A particle in a polyiamond of 35 triangles

·· ·· ▲A ▼B ▲C ·· ▲D ·· ·· ··
·· ▲E ▼F ▲G ▼H ▲I ▼J ▲K ▼L ▲M
▲N ▼O ▲P ▼Q ▲R ▼S ▲T ▼U ▲V ▼W
▼X ▲Y ▼Z ▲a ▼b ▲c ▼d ▲e ·· ··
·· ▼f ·· ▼g ▲h ▼i ·· ·· ·· ··

These equilateral triangles of side 1 are joined along their common edges. Bound the lowest eigenvalue λ₁ of the continuum −∇² with hard walls. How much must be known about the higher levels?

Bounds are rounded outwards (lower ones down, upper ones up), and the tabulated levels μ are rounded down and Ritz values up. Gaps come from the printed bounds.

The area is 35√3/4, so Faber–Krahn gives λ₁ ≥ 1.198. Along the three lattice directions, chord lengths ℓ are at most (5, 4, 4) in E, F, G, H, I, O, P, Q, R, S and T; (4, 4, 4) in Z, a, b, c and d; (5, 4, 3) in J, K and U. Each chord costs at least π²/ℓ², |∇ψ|² is 2/3 of the three squared derivatives' sum, and no triangle, listed or not, has a smaller Σ1/ℓ² than the first, so λ₁ ≥ (2π²/3)(1/25 + 1/16 + 1/16) ≥ 1.085.

Crouzeix–Raviart functions are linear on each triangle and match only at edge midpoints. Their lowest level μ obeys μu = 16u − 4s, where s sums u over the other edges of an edge's two triangles. By Collatz–Wielandt, the largest s/u for any positive u on the 43 inner edges bounds μ from below:

edge | u | s | s/u ≤
AB | 11 | 26 + 14 = 40 | 3.637
AF | 26 | 11 + 30 + 53 = 94 | 3.616
BC | 14 | 11 + 39 = 50 | 3.572
CH | 39 | 14 + 63 + 64 = 141 | 3.616
DJ | 27 | 57 + 41 = 98 | 3.630
EF | 30 | 26 + 31 + 53 = 110 | 3.667
EO | 31 | 30 + 27 + 54 = 111 | 3.581
FG | 53 | 26 + 30 + 63 + 76 = 195 | 3.680
GH | 63 | 39 + 53 + 76 + 64 = 232 | 3.683
GQ | 76 | 53 + 63 + 76 + 87 = 279 | 3.672
HI | 64 | 39 + 63 + 57 + 77 = 236 | 3.688
IJ | 57 | 27 + 64 + 77 + 41 = 209 | 3.667
IS | 77 | 64 + 57 + 87 + 75 = 283 | 3.676
JK | 41 | 27 + 57 + 25 + 41 = 150 | 3.659
KL | 25 | 41 + 41 + 9 = 91 | 3.640
KU | 41 | 41 + 25 + 55 + 29 = 150 | 3.659
LM | 9 | 25 + 6 = 31 | 3.445
MW | 6 | 9 + 10 = 19 | 3.167
NO | 27 | 31 + 14 + 54 = 99 | 3.667
NX | 14 | 27 + 21 = 48 | 3.429
OP | 54 | 31 + 27 + 76 + 63 = 197 | 3.649
PQ | 76 | 76 + 54 + 63 + 87 = 280 | 3.685
PZ | 63 | 54 + 76 + 44 + 57 = 231 | 3.667
QR | 87 | 76 + 76 + 87 + 82 = 321 | 3.690
RS | 87 | 77 + 87 + 82 + 75 = 321 | 3.690
Rb | 82 | 87 + 87 + 65 + 63 = 302 | 3.683
ST | 75 | 77 + 87 + 55 + 57 = 276 | 3.680
TU | 55 | 41 + 75 + 57 + 29 = 202 | 3.673
Td | 57 | 75 + 55 + 50 + 29 = 209 | 3.667
UV | 29 | 41 + 55 + 10 = 106 | 3.656
VW | 10 | 6 + 29 = 35 | 3.500
XY | 21 | 14 + 44 + 18 = 76 | 3.620
YZ | 44 | 63 + 21 + 18 + 57 = 159 | 3.614
Yf | 18 | 21 + 44 = 65 | 3.612
Za | 57 | 63 + 44 + 65 + 37 = 209 | 3.667
ab | 65 | 82 + 57 + 37 + 63 = 239 | 3.677
ag | 37 | 57 + 65 + 14 = 136 | 3.676
bc | 63 | 82 + 65 + 50 + 35 = 232 | 3.683
cd | 50 | 57 + 63 + 35 + 29 = 184 | 3.680
ci | 35 | 63 + 50 + 14 = 127 | 3.629
de | 29 | 57 + 50 = 107 | 3.690
gh | 14 | 37 + 14 = 51 | 3.643
hi | 14 | 35 + 14 = 49 | 3.500

So μ ≥ 16 − 4×107/29 = 36/29, from QR, RS and de. Liu's bound 1/λ₁ ≤ 1/μ + (0.1893h)² allows for what such functions miss on triangles of side h. With h = 1 it gives λ₁ ≥ 1.188. From above, take a continuous piecewise linear ψ with these values on the lattice with h = 1/2, where dots lie on the wall:

             ·   ·   ·       ·
           ·   3   3   ·   ·   ·
         ·   6   8   7   ·   3   ·   ·   ·
       ·   7  12  14  12   9   6   3   1   ·
     ·   7  14  18  18  15  11   6   3   1   ·
   ·   6  12  18  20  19  14   8   4   1   ·
 ·   3   9  14  18  18  15   9   ·   ·   ·
   ·   4   7  11  14  13   9   3   ·
     ·   2   ·   7   9   6   ·   ·   ·
       ·   ·   ·   4   3   ·
         ·       ·   ·   ·

With Σψ² = 5739 and Σψψ′ = 15490 over neighbouring pairs, λ₁ ≤ 32(17217 − 15490)/(17217 + 15490) ≤ 1.690. On finer meshes, the same two methods give:

h | edges | μ | lower | upper | gap/upper | time
1/2 | 191 | 1.455 | 1.436 | 1.678 | 14% | 40 ms
1/4 | 802 | 1.5113 | 1.506 | 1.597 | 5.7% | 50 ms
1/8 | 3284 | 1.534 | 1.532 | 1.569 | 2.4% | 90 ms
1/16 | 13288 | 1.5436 | 1.543 | 1.558 | 0.96% | 0.8 s (also bounding λ₂ to λ₅)

The finest mesh also proves λ₂ ≥ ρ = 3.41. For a normalized trial state u of energy Λ < ρ and a field σ with div σ = −Λu, let η² = ∫|σ − ∇u|². Lehmann–Goerisch gives 1/λ₁ ≤ 1/Λ + ρη²/(Λ²(ρ − Λ)).

degree | triangles | η² | lower | upper Λ | gap/upper | time
2 | 140 | 0.0272 | 1.520 | 1.5695 | 3.2% | 20 ms
4 | 140 | 0.00705 | 1.541 | 1.55483 | 0.89% | 30 ms
2 | 264, graded | 0.0036 | 1.5470 | 1.5536 | 0.42% | 20 ms
4 | 388, graded | 3.3×10⁻⁵ | 1.550426 | 1.550487 | 0.0039% | 60 ms

Keep degree 4 without grading, whose lowest Ritz values are 1.5549, 3.439, 4.052 and 5.251. With n states, ρ must bound level n + 1 and exceed the n-th of these.

n | source of ρ | ρ | λ₁ ≥ | gap/1.5549
1 | two equal discs (Krahn–Szegő) | 2.39 | 1.534 | 1.3%
1 | h = 1/2 | 3.11 | 1.540 | 0.96%
1 | h = 1/4 | 3.31 | 1.541 | 0.89%
1 | h = 1/16 | 3.41 | 1.541 | 0.89%
2 | h = 1/16 | 4.03 | 1.543 | 0.77%
4 | h = 1/16 | 6.98 | 1.5457 | 0.59%